The 0–0 Franck–Condon factor for ⁹Be¹⁹F⁻ → ⁹Be¹⁹F

In the photodetachment of ⁹Be¹⁹F⁻, each electronic state has a vibrational Hamiltonian H = −B d²/dρ² + V on ρ = r/rₑ > 0, where r is the bond length and z = 1 − 1/ρ. In cm⁻¹, for the reduced mass 6.1126 u, without rotation or electron spin:

⁹Be¹⁹F⁻ (¹Σ⁺): rₑ = 1.428 Å, B = 1.352, V = 191900z² − 204000z³ − 168000z⁴ − 69000z⁵ + 1800000z⁶, fitted to CCSD(T)/def2-TZVPPD energies from 1.20 to 1.87 Å.
⁹Be¹⁹F (²Σ⁺): rₑ = 1.375 Å, B = 1.459, V = 259600z² − 183000z³ − 103000z⁴ − 3000z⁵ + 1200000z⁶, fitted to CCSD(T)/def2-TZVPP energies from 1.15 to 1.80 Å.

Outside those ranges each V is only made to keep a single well. These rounded numbers define the problem. Use energy bounds to enclose q, the squared overlap in r of the two exact ground states. All claims are about this model, not about experiment.

Bounds, including any figure marked "at least", are rounded outwards (lower ones down, upper ones up), with Eckart's ε − L and α rounded up, and β − L down. Percentages, ratios and ⟨V⟩ (as ε less the kinetic energy) come from the printed numbers, but ε − L for several functions does not.

If a trial state has energy ε, and L ≤ E₀ and ε < β ≤ E₁, then Eckart's inequality limits its angle α from the ground state: sin²α ≤ (ε − L)/(β − L), in radians. A better L is Temple's, ε − σ²/(β − ε), where σ² is the energy variance. Kratzer's potential D(z − η)² supplies a first L, and β, through its levels D(1 − η)²(1 − g/n²), with g = D/B and n = v + ½ + √(g + ¼).

For ⁹Be¹⁹F⁻, V ≥ 123930(z − 0.00042)² − 0.1 (g = 91664) gives L = 408.2, and V ≥ 124000(z − 0.001)² − 1 gives β = 1216. The state ρ^375.8 exp(−374ρ) has kinetic energy 1.352·374²/750.6 = 251.948 and ⟨V⟩ ≈ 254.326, so ε ≤ 506.274. Then sin²α ≤ 98.1/807.8, and α ≤ 0.356. Its energy variance is 589.7, so Temple's bound is L = 505.442, which gives sin²α ≤ 0.832/710.5 and α ≤ 0.0343. On a grid, uncertified, α = 0.0083.

For ⁹Be¹⁹F, V ≥ 200250(z − 0.0002)² − 0.1 (g = 137250) gives L = 539.4, and V ≥ 200000z² gives β = 1611. The state ρ^421.53 exp(−420ρ) has kinetic energy 1.459·420²/842.06 = 305.640 and ⟨V⟩ ≈ 307.737, so ε ≤ 613.377. Then sin²α ≤ 74.0/1071, and α ≤ 0.266. Its energy variance is 336.7, so Temple's bound is L = 613.039, which gives sin²α ≤ 0.338/997.9 and α ≤ 0.0185. On a grid, uncertified, α = 0.0050.

In r the trial states decay as exp(−261.90476r) and exp(−305.45455r), and peak at 1.4349 and 1.3800 Å. With I(n, k) = Γ(n)/kⁿ their overlap is

I(798.33, 567.35931)/√(I(752.6, 523.80952)·I(844.06, 610.9091)) ≈ 0.85813 ≈ cos 0.53917.

Angles between states obey the triangle inequality, so with Temple's bounds the exact states are 0.53917 ± 0.0528 apart, and 0.688 ≤ q ≤ 0.782. The table's later rows mix in neighbouring powers of ρ, equally on both sides, and θ is the angle between the two trial states.

functions | L from | ε − L of ⁹Be¹⁹F⁻ | α of ⁹Be¹⁹F⁻ | ε − L of ⁹Be¹⁹F | α of ⁹Be¹⁹F | θ | q | width/0.737267 | time
1 | Kratzer | 98.1 | 0.356 | 74.0 | 0.266 | 0.5392 | [0.15, 1.00] | 115% | –
1 | Temple | 0.832 | 0.0343 | 0.338 | 0.0185 | 0.53917 | [0.688, 0.782] | 13% | 6 ms
3 | Temple | 0.835 | 0.0343 | 0.336 | 0.0184 | 0.53932 | [0.688, 0.782] | 13% | 10 ms
5 | Temple | 0.000810 | 0.00107 | 0.000124 | 0.000353 | 0.538221 | [0.7359, 0.7385] | 0.35% | 20 ms
7 | Temple | 6.03×10⁻⁵ | 0.000292 | 4.07×10⁻⁶ | 6.39×10⁻⁵ | 0.5382199 | [0.73691, 0.73755] | 0.087% | 20 ms
9 | Temple | 7.72×10⁻⁷ | 3.30×10⁻⁵ | 2.88×10⁻⁸ | 5.38×10⁻⁶ | 0.53821983 | [0.737198, 0.737267] | 0.0094% | 40 ms

Three functions gain almost nothing over one. From 1 to 9 functions the sum of Temple's two gaps shrinks 1500000-fold, but that of the angles, which go as their square roots, only 1400-fold. In the last row ⁹Be¹⁹F⁻ contributes 86% of the total. Harmonic states exp(−a(r − rₑ)²/2), with a₁ = 184.754 and a₂ = 223.110 Å⁻² and centres 0.053 Å apart, would give q = [2√(a₁a₂)/(a₁ + a₂)]·exp(−0.053²a₁a₂/(a₁ + a₂)) ≈ 0.7495, too high by at least 0.012. Since q > ½, no other level of ⁹Be¹⁹F can take a larger share than v = 0. The nine functions put the zero-point energies in [506.07684, 506.07686] and [613.28613, 613.28614], so it changes by an amount in [107.2092, 107.2093] cm⁻¹.

Gaps and ratios use the printed bounds unless stated. Intermediate decimals and uncertified values are each rounded from full precision.